Magnetization steps of spins 3/2 on a pair of 6-rings joined by one bond

All 12 sites have spin s = 3/2. H = Σ J Sᵢ·Sⱼ over 13 bonds:
J = 2 on 1–7
J = 1 on 1–2, 1–6, 2–3, 3–4, 4–5, 5–6, 7–8, 7–12, 8–9, 9–10, 10–11, 11–12
Bound the lowest energy E(S) of each total spin. With M the total Sᶻ, which M are provably the ground state's in H − hM?

Bounds on E(S) are rounded outwards (lower ones down, upper ones up), and the largest ε is rounded up. Gaps, steps and percentages come from the printed numbers.

The polarized state has E(18) = 12×2.25 + 4.5 = 31.5. A magnon Σ uᵢS⁻ᵢ lowers this by ε if εuᵢ = Σⱼ J sⱼ(uᵢ − uⱼ). Here Σⱼ J sⱼ is 6 on {1,7} and 3 on {2…6,8…12}, which leads to ε(ε − 3/2)³(ε − 9/2)³(ε − 6)(ε⁴ − 18ε³ + (387/4)ε² − 162ε + 81/2) = 0. The largest ε is the top root of ε⁴ − 18ε³ + (387/4)ε² − 162ε + 81/2, just under 9.7101. With each spin split into 2s spins 1/2, magnons are bosons whose hard cores and SᶻSᶻ repulsion (J > 0) only raise the energy, so E(18 − k) ≥ 31.5 − 9.7101k, and ε is the saturation field.

For S = 16, split H − 7M into solvable pieces, whose minima add up to a lower bound. S(A) sums the spins on the sites A, and a ⊗ b → c gives the sizes of two spins and of their sum. M′ is a piece's own M:
  2 S₁·S₇ − 3M′ is least at 3/2 ⊗ 3/2 → 1: 2×(−2.75) − 3×1 = −8.5
  S₂·S₃ − 3M′ is least at 3/2 ⊗ 3/2 → 2: −0.75 − 3×2 = −6.75; likewise S₅·S₆, S₈·S₉ and S₁₁·S₁₂
  S₃·S₄ − 3M′ is least at 3/2 ⊗ 3/2 → 2: −0.75 − 3×2 = −6.75; likewise S₄·S₅, S₉·S₁₀ and S₁₀·S₁₁
  S₁·S(2,6) − 4M′ is least at 3/2 ⊗ 3 → 7/2: 0 − 4×(7/2) = −14; likewise S₇·S(8,12)
The pieces' fields total 4 + 3 = 7 on 1, 2, 6, 7, 8, 12; 2×3 = 6 on 3, 4, 5, 9, 10, 11. The field missing on single spins costs at most 6×1×(3/2) = 9. The sum is −8.5 − 4×6.75 − 4×6.75 − 2×14 − 9 = −99.5, so at M = S, E(S) ≥ −99.5 + 7S.

A moment bound minimizes ⟨H⟩ requiring only ⟨O†O⟩ ≥ 0 for spin polynomials O of a given degree (at degree 3, scalars and vectors on connected sites), and that S² acts as S(S+1) in the moments used. From degree 2 it also uses two facts about a sector's lowest state: ⟨[H, Sᵢ·Sⱼ×Sₖ]⟩ = 0, and ⟨[O, [H, O]]⟩ ≥ 0 for O = Σ c Sᵢ·Sⱼ. At S = 16 the sizes are 19 (<0.1 s), 441 (0.5 s) and 875 (1 s) moments. Certified bounds on E(S), with the pieces retuned for each S:
S | multiplets | magnons ≥ | pieces ≥ | degree 1 ≥ | degree 2 ≥ | degree 3 ≥ | trial ≤
17 | 11 | 21.789 | 21.000 | 2.598 | 21.751 | 21.789 | 21.790
16 | 66 | 12.079 | 12.500 | −3.728 | 13.798 | 13.933 | 13.944
15 | 286 | 2.369 | 6.000 | −9.631 | 7.169 | 7.495 | 7.585
14 | 989 | −7.341 | −0.500 | −15.126 | 1.212 | 1.639 | 1.795
13 | 2871 | −17.051 | −6.500 | −20.223 | −4.270 | −3.822 | −3.636
12 | 7216 | −26.761 | −12.500 | −24.929 | −9.319 | −8.866 | −8.653
11 | 16,016 | −36.471 | −18.500 | −29.252 | −13.954 | −13.507 | −13.277
10 | 31,812 | −46.181 | −23.072 | −33.194 | −18.187 | −17.755 | −17.520
9 | 57,068 | −55.891 | −27.167 | −36.762 | −22.024 | −21.615 | −21.374
8 | 93,016 | −65.601 | −31.167 | −39.959 | −25.471 | −25.092 | −24.851
7 | 138,216 | −75.312 | −35.167 | −42.788 | −28.531 | −28.188 | −27.949
6 | 187,396 | −85.022 | −38.834 | −45.251 | −31.209 | −30.904 | −30.673
5 | 231,308 | −94.732 | −40.500 | −47.350 | −33.504 | −33.239 | −33.020
4 | 258,192 | −104.442 | −40.500 | −49.088 | −35.415 | −35.187 | −34.990
3 | 256,816 | −114.152 | −40.500 | −50.467 | −36.932 | −36.738 | −36.572
2 | 220,286 | −123.862 | −40.500 | −51.491 | −38.034 | −37.876 | −37.756
1 | 149,226 | −133.572 | −40.500 | −52.166 | −38.708 | −38.589 | −38.523
0 | 52,844 | −143.282 | −40.500 | −52.501 | −39.010 | −38.910 | −38.885

Relative to the spectrum's width, about 31.5 + 38.885 = 70.385, the worst gaps to the trial energies are 148% for magnons (at S = 0), 12% for pieces (at S = 6), 27% for degree 1 (at S = 17), 0.96% for degree 2 (at S = 11) and 0.34% for degree 3 (at S = 8).

M = S is lowest wherever its trial energy − hS is below the lower bound − hS′ of every other spin S′. That proves these steps below saturation:
  M = 0 between h = 0 and −38.589 + 38.885 = 0.296
  M = 1 between h = −38.523 + 38.91 = 0.387 and −37.876 + 38.523 = 0.647
  M = 2 between h = −37.756 + 38.589 = 0.833 and −36.738 + 37.756 = 1.018
  M = 3 between h = −36.572 + 37.876 = 1.304 and −35.187 + 36.572 = 1.385
  M = 4 between h = −34.99 + 36.738 = 1.748 and −33.239 + 34.99 = 1.751
  M = 13 between h = −3.636 + 8.866 = 5.23 and 1.639 + 3.636 = 5.275
  M = 14 between h = 1.795 + 3.822 = 5.617 and 7.495 − 1.795 = 5.7
  M = 15 between h = 7.585 − 1.639 = 5.946 and 13.933 − 7.585 = 6.348
  M = 16 between h = 13.944 − 7.495 = 6.449 and 21.789 − 13.944 = 7.845
  M = 17 between h = 21.79 − 13.933 = 7.857 and 31.5 − 21.79 = 9.71
The widest of these, at 17/18 of the full M, spans 19% of the saturation field. The table leaves M = 5, 6, 7, 8, 9, 10, 11 and 12 undecided. The graph is bipartite, so Lieb–Mattis gives S = 0 at h = 0 without any numerics.